Lowest energy at 4 flux quanta per cell in an oblique lattice with plane group p2

A spinless charge in the infinite plane has H = (−i∇ − A)² + V, with

V = 0.1 C₁ + 0.1 C₂
C₁ = cos y
C₂ = cos(x − y)

The coordinates are the phases bᵢ·r of the cell's reciprocal basis, so ∇² = ∂x² + 0.5∂x∂y + 1.25∂y², with energies in units of ħ²b₁²/2m. Reciprocal vectors G = (h, j) have integer entries, and |G|² = h² + 0.5hj + 1.25j². Lengths are in units of 1/b₁. The field B = curl A is uniform, and B times the cell's area is 2π × 4. Bound the bottom E₀ of the spectrum.

Bounds are rounded outwards (lower ones down, upper ones up) unless marked ≈, and the factors exp(−X/2) and √(1 − exp(−X)) below are rounded up. Percentages come from the printed numbers.

The cell's area is 4π²/√1.1875, so B ≈ 0.69374031, and without V the Landau levels are (2n + 1)B. Term by term, V ≥ v = −(0.1×1 + 0.1×1) = −0.2. Hence E₀ ≥ B + v ≥ 0.4937. By the diamagnetic inequality, E₀ is also at least its value with no field, which plane waves put above −0.0069. To mix the two, let K = (−i∇ − A)² ≥ B and write H = 0.9K + (0.1K + V). The bracket is at least the bottom of −0.1∇² + V, which plane waves put above −0.0620. So E₀ ≥ 0.9B − 0.0620 ≥ 0.5623, better than either.

Let P project on the lowest Landau level. It turns a wave exp(iG·r) into exp(−X/2) times a unitary, with X = |G|²/2B. These are the waves of V and V²:

wave | G² | sum of coefficients' sizes ≤ | X | exp(−X/2) ≤
C₁ | 1.25 | 1 | 0.901 | 0.638
C₂ | 1.75 | 1 | 1.26 | 0.533
C₃ = cos x | 1 | 1 | 0.721 | 0.698
C₄ = cos(x − 2y) | 5 | 1 | 3.604 | 0.165
C₅ = cos 2y | 5 | 1 | 3.604 | 0.165
C₆ = cos(2x − 2y) | 7 | 1 | 5.05 | 0.081

So ‖PVP‖ ≤ 0.1×0.638 + 0.1×0.533 = 0.1171. Each wave leaks out of the level with amplitude √(1 − exp(−X)), so the squared coupling to higher levels is at most (0.1×0.771 + 0.1×0.847)² ≤ 0.0262. It's also at most ‖PV²P‖, and
V² = 0.01 + 0.01 C₃ + 0.01 C₄ + 0.005 C₅ + 0.005 C₆
makes that at most 0.01 + 0.01×0.698 + 0.01×0.165 + 0.005×0.165 + 0.005×0.081 ≤ 0.0199. The two blocks of H are at least B − 0.1171 ≥ 0.57664 and 3B + v ≥ 1.88122. The 2×2 matrix with that diagonal and squared coupling 0.0199 gives E₀ ≥ 0.5615, which is no improvement. From above, the level's Gaussian state damps each wave by exp(−X). Centred at (0, 1)π, where C₁ ≈ −1.00 and C₂ ≈ −1.00, it gives E₀ ≤ 0.6248.

The unitaries for (1, 0) and (0, 1) commute up to exp(±2πi × 1/4), so they reduce to 4×4 clock and shift matrices, times phases exp(iθ₁) and exp(iθ₂). Now let P keep N levels. At each θ, Ritz's method gives an upper bound. Any E < (2N + 1)B + v is a lower one if no eigenvalue falls below it on subtracting [PV²P − (PVP)²]/[(2N + 1)B + v − E] (Schur). The best state's energy is stationary in θ, so a grid of half-spacing δ misses it by at most ½Σ|V(G)|(|h| + |j|)²δ² ≈ 0.250δ², an allowance that the lower bounds include.

N | (2N + 1)B + v | E₀ ≥ | E₀ ≤ | width/(B − E₀) | allowance for θ | time
1 | 1.88 | 0.6052 | 0.6108 | 6.5% | 5.3×10⁻⁵ | 0.3 s
2 | 3.27 | 0.6071 | 0.6086 | 1.7% | 5.9×10⁻⁶ | 0.4 s
4 | 6.04 | 0.607331 | 0.607394 | 0.073% | 5.9×10⁻⁶ | 0.4 s
8 | 11.59 | 0.6073354 | 0.6073414 | 0.0069% | 5.9×10⁻⁶ | 0.6 s

So 0.6073354 ≤ E₀ ≤ 0.6073414, and the lattice lowers the energy by between 0.0863989 and 0.0864050. The lowest level's upper bound alone finds 96% of the proved 0.0863989. At other fields:

flux quanta | B | E₀ | B − E₀
0 | 0 | [−0.0069, −0.0068] | [0.0068, 0.0069]
2 | 0.34687 | [0.2925, 0.2928] | [0.0540, 0.0544]
4 | 0.69374031 | [0.6073354, 0.6073414] | [0.0863989, 0.0864050]
8 | 1.38748 | [1.2604, 1.2606] | [0.1268, 0.1271]